A particle in a dodecomino with one partition

A B · ·
C D E ·
F G H I
J K · L

A to L are unit squares. A wall of zero thickness stands between B and D. Bound the lowest eigenvalue λ of the continuum −∇² in the lettered region, with ψ = 0 on its walls. Which shared edges matter most to the lower bound?

Bounds are rounded outwards (lower ones down, upper ones up). Gaps and losses come from the printed bounds.

Enlarging the region lowers λ, so the enclosing 4×4 box gives λ ≥ π²(1/16 + 1/16) ≥ 1.233. Rounding it into a disc of the same area 12 also lowers it (Faber–Krahn), so λ ≥ 2.4048²π/12 ≥ 1.514. Along a wall-to-wall chord of length ℓ, the kinetic energy is at least π²/ℓ² per unit probability. Summed over the axis-parallel chords through a point, 1/ℓ² is 1/16 + 1/16 = 1/8 in F; 1/16 + 1/9 = 25/144 in C and G; 1/9 + 1/9 = 2/9 in D; 1/16 + 1/4 = 5/16 in A, H, I and J; 1/9 + 1/4 = 13/36 in E and K; 1/4 + 1 = 5/4 in B and L. So λ ≥ π²/8 ≥ 1.233.

The inscribed 3×2 rectangle CDEFGH gives λ ≤ 13π²/36 ≤ 3.565. A better trial state mixes the normalized ground states of three rectangles, each extended by zero: u₁ on CDEFGH (3×2, level 3.565), u₂ on CDFGJK (2×3, level 3.565) and u₃ on FGHI (4×1, level 10.49). Where they overlap, (∫uᵢuⱼ, ∫∇uᵢ·∇uⱼ) is (0.656, 1.44) for u₁u₂; (0.534, 1.65) for u₁u₃; (0.429, 0.737) for u₂u₃. These are rounded to the safe side, and ψ = 10u₁ + 10u₂ + u₃ has ∫ψ² ≥ 351.46 and ∫|∇ψ|² ≤ 1059.23, so λ ≤ 3.014.

Hersch's method gives each shared edge its own number p, and adds p∫ψ² over that edge to the energy on one side and −p∫ψ² on the other, which changes nothing in total. Each square then separates into intervals with these Robin coefficients at their ends (∞ at walls), and λ is at least the lowest square's level. The table gives each interval's two coefficients and its ground state, with rounded constants and coordinates measured within the square, and adds up the exact levels, each rounded down.

square | x ends: ground state | y ends: ground state | level ≥
A | (∞, 2.7): sin(2.41x) | (−1.9, ∞): sinh(1.80(1−y)) | 5.819 − 3.236 = 2.583
B | (−2.7, ∞): sinh(2.67(1−x)) | (∞, ∞): sin(πy) | −7.153 + 9.869 = 2.716
C | (∞, −0.2): sin(1.43x) | (−0.4, 1.9): sin(0.698(1−y) + 0.35) | 2.050 + 0.487 = 2.537
D | (0.2, 0.5): cos(0.802x − 0.24) | (−0.3, ∞): sin(1.35(1−y)) | 0.643 + 1.829 = 2.472
E | (−0.5, ∞): sin(1.17(1−x)) | (−0.6, ∞): sin(1.05(1−y)) | 1.358 + 1.108 = 2.466
F | (∞, −0.4): sin(1.26x) | (0.6, 0.4): cos(0.956y − 0.56) | 1.598 + 0.914 = 2.512
G | (0.4, 1.1): cos(1.12x − 0.34) | (1.2, 0.3): cos(1.10y − 0.83) | 1.253 + 1.203 = 2.456
H | (−1.1, 1.9): sinh(1.02(1−x) + 0.60) | (∞, 0.6): sin(1.88y) | −1.033 + 3.533 = 2.500
I | (−1.9, ∞): sinh(1.80(1−x)) | (2.7, ∞): sin(2.41(1−y)) | −3.236 + 5.819 = 2.583
J | (∞, −0.4): sin(1.26x) | (∞, −0.6): sin(1.05y) | 1.598 + 1.108 = 2.706
K | (0.4, ∞): sin(1.79(1−x)) | (∞, −1.2): sinh(0.790y) | 3.206 − 0.625 = 2.581
L | (∞, ∞): sin(πx) | (∞, −2.7): sinh(2.67y) | 9.869 − 7.153 = 2.716

Hence λ ≥ 2.456, set by G. Subdividing tightens this. Each row below uses the optimal p on its grid for the lower bound, and Rayleigh–Ritz with piecewise biquadratic functions for the upper one. Graded parts grow as 1:3:5:… from both ends.

parts per side | numbers p | functions | lower | upper | gap/upper | time
1 | 14 | 29 | 2.498 | 2.691 | 7.2% | 9 ms
2 equal | 76 | 153 | 2.562 | 2.665 | 3.9% | 20 ms
4 equal | 344 | 689 | 2.605 | 2.656 | 1.9% | 40 ms
8 equal | 1456 | 2913 | 2.628 | 2.652 | 0.90% | 0.1 s
8 graded | 1456 | 2913 | 2.637 | 2.649 | 0.45% | 0.1 s
16 graded | 5984 | 11969 | 2.6449 | 2.6483 | 0.13% | 0.7 s

The certificate's 2.456 closes 83% of the gap between Faber–Krahn's 1.514 and the upper bound 2.6483.

The undivided squares give 2.498 with optimal p. Here one edge at a time is held at p = 0, a plain Neumann cut, and the others are re-optimized.

edge | size of its best p | λ ≥ | loss
G–K | 1.22 | 2.165 | 0.333
G–H | 1.07 | 2.191 | 0.307
F–G | 0.43 | 2.396 | 0.102
A–C | 1.93 | 2.401 | 0.097
H–I | 1.93 | 2.433 | 0.065
D–G | 0.31 | 2.434 | 0.064
F–J | 0.68 | 2.439 | 0.059
E–H | 0.55 | 2.444 | 0.054
D–E | 0.54 | 2.452 | 0.046
A–B | 2.74 | 2.470 | 0.028
C–F | 0.40 | 2.470 | 0.028
I–L | 2.74 | 2.479 | 0.019
J–K | 0.40 | 2.481 | 0.017
C–D | 0.23 | 2.485 | 0.013

The largest p, 2.74 at A–B (tied with one other), isn't the most needed: its two squares hold 0.2% of the best trial state, and those of G–K hold 41%.